Width of the first band of the optical superlattice −8 cos 2x − 6 cos 4x − 6 cos 6x

An atom on the infinite line has H = −d²/dx² + V with V = −8 cos 2x − 6 cos 4x − 6 cos 6x, of period π, in recoil units. Bound the width of band 1, counting the lowest as 1.

Bounds are rounded outwards (lower ones down, upper ones up). Percentages, and bounds on the width for this V, come from the printed numbers.

V is even, so by Floquet theory gap n lies between the levels aₙ and bₙ that grow out of cos nx and sin nx. Band 1 runs from a₀ to min(a₁, b₁), and bounding all three as below shows that these are a₀ and a₁. Adding the amplitudes gives V ≥ v = −20.

a₀ is the lowest level among 1, cos 2x, cos 4x, …, where
V × 1 = −8 cos 2x − 6 cos 4x − 6 cos 6x
V cos 2x = −4 − 3 cos 2x − 7 cos 4x − 3 cos 6x − 3 cos 8x
V cos 4x = −3 − 7 cos 2x − 4 cos 6x − 3 cos 8x − 3 cos 10x
V cos 6x = −3 − 3 cos 2x − 4 cos 4x − 4 cos 8x − 3 cos 10x − 3 cos 12x
V cos 8x = −3 cos 2x − 3 cos 4x − 4 cos 6x − 4 cos 10x − 3 cos 12x − 3 cos 14x
Twice the mean of f(H − E)g, for f and g up to cos 8x, is the matrix

  [−2E, −8, −6, −6, 0]
  [−8, 1 − E, −7, −3, −3]
  [−6, −7, 16 − E, −4, −3]
  [−6, −3, −4, 36 − E, −4]
  [0, −3, −3, −4, 64 − E]

At E = −8.825 its pivots in Gaussian elimination (exact in sign) are 17.7, 6.20, 7.55, 7.66 and −0.198. As one is negative, min–max gives a₀ < −8.825. On the omitted waves H − E ≥ q² + v − E, where q ≥ 10 is the wave number. So the Schur complement is at least the matrix minus Σ uuᵀ/(q² + v − E), with u each wave's column of couplings. For the lower bound take E = −8.858:

omitted | u | denominator
cos 10x | (0, 0, −3, −3, −4) | 100 − 20 + 8.858 = 88.858
cos 12x | (0, 0, 0, −3, −3) | 144 − 20 + 8.858 = 132.858
cos 14x | (0, 0, 0, 0, −3) | 196 − 20 + 8.858 = 184.858

The entries that change are
(3, 3): 24.858 − 9/88.858 ≈ 24.7567
(3, 4): −4 − 9/88.858 ≈ −4.1013
(3, 5): −3 − 12/88.858 ≈ −3.1350
(4, 4): 44.858 − 9/88.858 − 9/132.858 ≈ 44.6890
(4, 5): −4 − 12/88.858 − 9/132.858 ≈ −4.2028
(5, 5): 72.858 − 16/88.858 − 9/132.858 − 9/184.858 ≈ 72.5615

The pivots become 17.7, 6.25, 7.63, 7.91 and 0.366. As none is negative, a₀ ≥ −8.858.

a₁ is the lowest level among cos x, cos 3x, cos 5x, …, where
V cos x = −4 cos x − 7 cos 3x − 6 cos 5x − 3 cos 7x
V cos 3x = −7 cos x − 3 cos 3x − 4 cos 5x − 3 cos 7x − 3 cos 9x
V cos 5x = −6 cos x − 4 cos 3x − 4 cos 7x − 3 cos 9x − 3 cos 11x
V cos 7x = −3 cos x − 3 cos 3x − 4 cos 5x − 4 cos 9x − 3 cos 11x − 3 cos 13x
V cos 9x = −3 cos 3x − 3 cos 5x − 4 cos 7x − 4 cos 11x − 3 cos 13x − 3 cos 15x
Up to cos 9x the matrix is

  [−3 − E, −7, −6, −3, 0]
  [−7, 6 − E, −4, −3, −3]
  [−6, −4, 25 − E, −4, −3]
  [−3, −3, −4, 49 − E, −4]
  [0, −3, −3, −4, 81 − E]

At E = −8.84 its pivots are 5.84, 6.45, 8.25, 7.97 and −1.23. As one is negative, a₁ < −8.84. For the lower bound take E = −8.852:

omitted | u | denominator
cos 11x | (0, 0, −3, −3, −4) | 121 − 20 + 8.852 = 109.852
cos 13x | (0, 0, 0, −3, −3) | 169 − 20 + 8.852 = 157.852
cos 15x | (0, 0, 0, 0, −3) | 225 − 20 + 8.852 = 213.852

The entries that change are
(3, 3): 33.852 − 9/109.852 ≈ 33.77007
(3, 4): −4 − 9/109.852 ≈ −4.08193
(3, 5): −3 − 12/109.852 ≈ −3.10924
(4, 4): 57.852 − 9/109.852 − 9/157.852 ≈ 57.71306
(4, 5): −4 − 12/109.852 − 9/157.852 ≈ −4.16625
(5, 5): 89.852 − 16/109.852 − 9/157.852 − 9/213.852 ≈ 89.60725

The pivots become 5.85, 6.48, 8.34, 8.31 and 0.963. As none is negative, a₁ ≥ −8.852.

So −0.027 ≤ a₁ − a₀ ≤ 0.018, which gives no useful lower bound on the width. With other numbers of waves in each sector:

waves | a₀ | a₁ | uncertainty/width | time
1 | [−18, 1] | [−16, −2] | 1.6×10⁶% | 3 ms
2 | [−13.2, −5.1] | [−10.6, −6.8] | 5.6×10⁵% | 3 ms
3 | [−9.5, −7.8] | [−9.06, −8.36] | 1.1×10⁵% | 3 ms
4 | [−8.92, −8.65] | [−8.869, −8.775] | 1.7×10⁴% | 3 ms
5 | [−8.858, −8.825] | [−8.852, −8.840] | 2124% | 3 ms
6 | [−8.8524, −8.8491] | [−8.84994, −8.84899] | 201% | 3 ms
7 | [−8.85199, −8.85172] | [−8.849845, −8.849778] | 16% | 3 ms
8 | [−8.851960, −8.851943] | [−8.8498397, −8.8498357] | 0.99% | 3 ms
9 | [−8.85195829, −8.85195736] | [−8.84983944, −8.84983923] | 0.054% | 3 ms
10 | [−8.85195824, −8.85195819] | [−8.84983943, −8.84983941] | 0.0033% | 3 ms

The width therefore lies in [0.00211876, 0.00211883], about 0.21% of the free value 1 − 0.

A band's Wannier function is centred on x = 0 if its two edges have the same parity, and on π/2 otherwise (Kohn, Zak). Certified with up to 24 waves, and rounded outwards:

band | bottom | top | centre
1 | a₀ ≥ −8.8520 | a₁ ≤ −8.8498 | 0
2 | b₁ ≥ 4.5252 | a₂ ≤ 5.7351 | π/2
3 | b₂ ≥ 6.1888 | a₃ ≤ 9.6437 | π/2

Changing one amplitude:

amplitude of cos 6x | width of band 1
6 | [0.0104, 0.0105]
0 | [0.00513, 0.00514]
−3 | [0.00334, 0.00335]
−6 | [0.00211, 0.00212]
−12 | [0.000811, 0.000812]
−18 | [0.000305, 0.000306]